Ground-state bootstrap of three planar rotors with gear-like coupling

The angles φⱼ have period 2π, and nⱼ = −i ∂/∂φⱼ has no cut-off. H = n₁² + 0.5n₂² + n₃² + V, with
  V = −cos φ₂ − 0.5 cos(φ₁ + φ₂) − 0.5 cos(φ₁ + φ₃).
Bound the ground energy E₀ on both sides.

Bounds, including derived ones, are rounded outwards (lower ones down, upper ones up). Gaps and growth factors come from the printed numbers.

The ground state is invariant under (φ₁, φ₂, φ₃) → (−φ₁, −φ₂, −φ₃). For an angle θ, write i[H, θ] = 2κm with [θ, m] = i, and V′ = i[m, V]. The stationarity of m sin tθ is the recursion 2κt⟨m cos tθ m⟩ = ⟨V′ sin tθ⟩ − ½κt³⟨cos tθ⟩. For instance, at t = 1:
  θ = φ₁ + φ₂: κ = 1.5, m = (2n₁ + n₂)/3, V′ = (2 sin φ₂ + 3 sin(φ₁ + φ₂) + 2 sin(φ₁ + φ₃))/6
    ⟨m cos θ m⟩ = (3 + 2⟨cos φ₁⟩ − 9⟨cos(φ₁ + φ₂)⟩ + 2⟨cos(φ₂ − φ₃)⟩ − 2⟨cos(φ₁ + 2φ₂)⟩ − 3⟨cos(2φ₁ + 2φ₂)⟩ − 2⟨cos(2φ₁ + φ₂ + φ₃)⟩)/36
  θ = φ₁ + φ₃: κ = 2, m = 0.5n₁ + 0.5n₃, V′ = 0.25 sin(φ₁ + φ₂) + 0.5 sin(φ₁ + φ₃)
    ⟨m cos θ m⟩ = (2 − 8⟨cos(φ₁ + φ₃)⟩ + ⟨cos(φ₂ − φ₃)⟩ − ⟨cos(2φ₁ + φ₂ + φ₃)⟩ − 2⟨cos(2φ₁ + 2φ₃)⟩)/32
  θ = φ₂: κ = 0.5, m = n₂, V′ = sin φ₂ + 0.5 sin(φ₁ + φ₂)
    ⟨m cos θ m⟩ = 0.5 + 0.25⟨cos φ₁⟩ − 0.25⟨cos φ₂⟩ − 0.5⟨cos 2φ₂⟩ − 0.25⟨cos(φ₁ + 2φ₂)⟩

For a real periodic F, H is the local energy ε = (H exp F)/exp F plus a positive form in the operators ∂ⱼ − ∂ⱼF. Take
  F = 0.8 cos φ₂ + 0.2 cos(φ₁ + φ₂) + 0.2 cos(φ₁ + φ₃)
  ∂₁F = −0.2 sin(φ₁ + φ₂) − 0.2 sin(φ₁ + φ₃)
  ∂₂F = −0.8 sin φ₂ − 0.2 sin(φ₁ + φ₂)
  ∂₃F = −0.2 sin(φ₁ + φ₃)
  ε = −0.23 − 0.08 cos φ₁ − 0.6 cos φ₂ − 0.2 cos(φ₁ + φ₂) − 0.1 cos(φ₁ + φ₃) + 0.16 cos 2φ₂ − 0.04 cos(φ₂ − φ₃) + 0.08 cos(φ₁ + 2φ₂) + 0.03 cos(2φ₁ + 2φ₂) + 0.04 cos(2φ₁ + φ₂ + φ₃) + 0.04 cos(2φ₁ + 2φ₃)
A sum of squares proves ε ≥ −1, so E₀ ≥ −1. With more harmonics,
  F = 0.09 cos φ₁ + 1.09 cos φ₂ + 0.19 cos(φ₁ + φ₂) + 0.19 cos(φ₁ + φ₃) − 0.05 cos 2φ₂ − 0.01 cos(φ₁ + 2φ₂)
  ε = −0.3669 − 0.01455 cos φ₁ − 0.4138 cos φ₂ − 0.0171 cos φ₃ + 0.00405 cos 2φ₁ − 0.2041 cos(φ₁ + φ₂) − 0.12 cos(φ₁ + φ₃) + 0.0095 cos(φ₁ − φ₂) + 0.197925 cos 2φ₂ − 0.0361 cos(φ₂ − φ₃) + 0.0171 cos(2φ₁ + φ₂) + 0.0171 cos(2φ₁ + φ₃) + 0.07355 cos(φ₁ + 2φ₂) − 0.0545 cos 3φ₂ + 0.0019 cos(2φ₂ − φ₃) + 0.026175 cos(2φ₁ + 2φ₂) + 0.0361 cos(2φ₁ + φ₂ + φ₃) + 0.0361 cos(2φ₁ + 2φ₃) − 0.0204 cos(φ₁ + 3φ₂) + 0.0025 cos 4φ₂ − 0.0038 cos(2φ₁ + 3φ₂) − 0.0019 cos(2φ₁ + 2φ₂ + φ₃) + 0.001 cos(φ₁ + 4φ₂) + 0.00015 cos(2φ₁ + 4φ₂)
Now ε ≥ −0.9, so E₀ ≥ −0.9.

At level L, an operator O combines products of up to L of V's exponentials, and of up to L − 1 with one nⱼ. Every state has ⟨O†O⟩ ≥ 0, and the ground state is stationary and has ⟨O†[H, O]⟩ ≥ 0 too. The least and greatest ⟨H⟩ that they allow bound E₀, by exactly checked semidefinite duals. The gap is from the lower bound to the best trial energy, relative to the energy gained from V, −E₀ ≈ 0.691.

L | operators | lower, from ⟨O†O⟩ alone | lower | upper | gap | seconds
1 | 10 | −0.873 | −0.782 | none | 0.13 | 0.07
2 | 46 | −0.705 | −0.6945 | 1.029 | 0.0056 | 2

Trial states give E₀ ≤ −0.619 (a product state) and E₀ ≤ −0.6906 (all |nⱼ| ≤ 9). With constraints left out at level 2:

restriction | lower | distance from the best trial energy grows by
no exponential multiplies an nⱼ | −0.713 | ×5.7
only multiples of one term's angle | −0.6990 | ×2.2
⟨O†[H, O]⟩ ≥ 0 only at level 1, stationarity kept | −0.702 | ×2.9
no new operator uses φ₁ + φ₂ | −0.723 | ×8.3
no new operator uses φ₁ + φ₃ | −0.712 | ×5.5

The constraints bound other means too. The last two columns are uncertified.

mean of | certified at level 2, with ⟨H⟩ ≤ the trial energy | an optimum of ⟨O†O⟩ ≥ 0 at level 1 | product state
cos(φ₁ + φ₂) | [0.325, 0.406] | 0.50 | 0.31
cos(φ₁ + φ₃) | [0.235, 0.287] | 0.40 | 0.080
cos φ₂ | [0.739, 0.762] | 0.76 | 0.77
n₁² | [0.087, 0.128] | 0.10 | 0.090
n₁n₂ | [0.034, 0.052] | 0.028 | 0 within 10⁻⁴
n₃² | [0.030, 0.053] | 0.059 | 0.020

O = −sin φ₂ + 0.2 sin(φ₁ + φ₂) has zero mean, ⟨O[H, O]⟩ ≤ 0.314 and ⟨O²⟩ ≥ 0.318, so E₁ − E₀ ≤ 0.988 (diagonalization gives 0.722). Second-order perturbation theory gives −1.146, which is provably too low. The harmonic approximation min V + ½Σω, with min V ≈ −2 and ω ≈ 0.505, 1.164, 1.700, gives −0.3155, which is provably too high.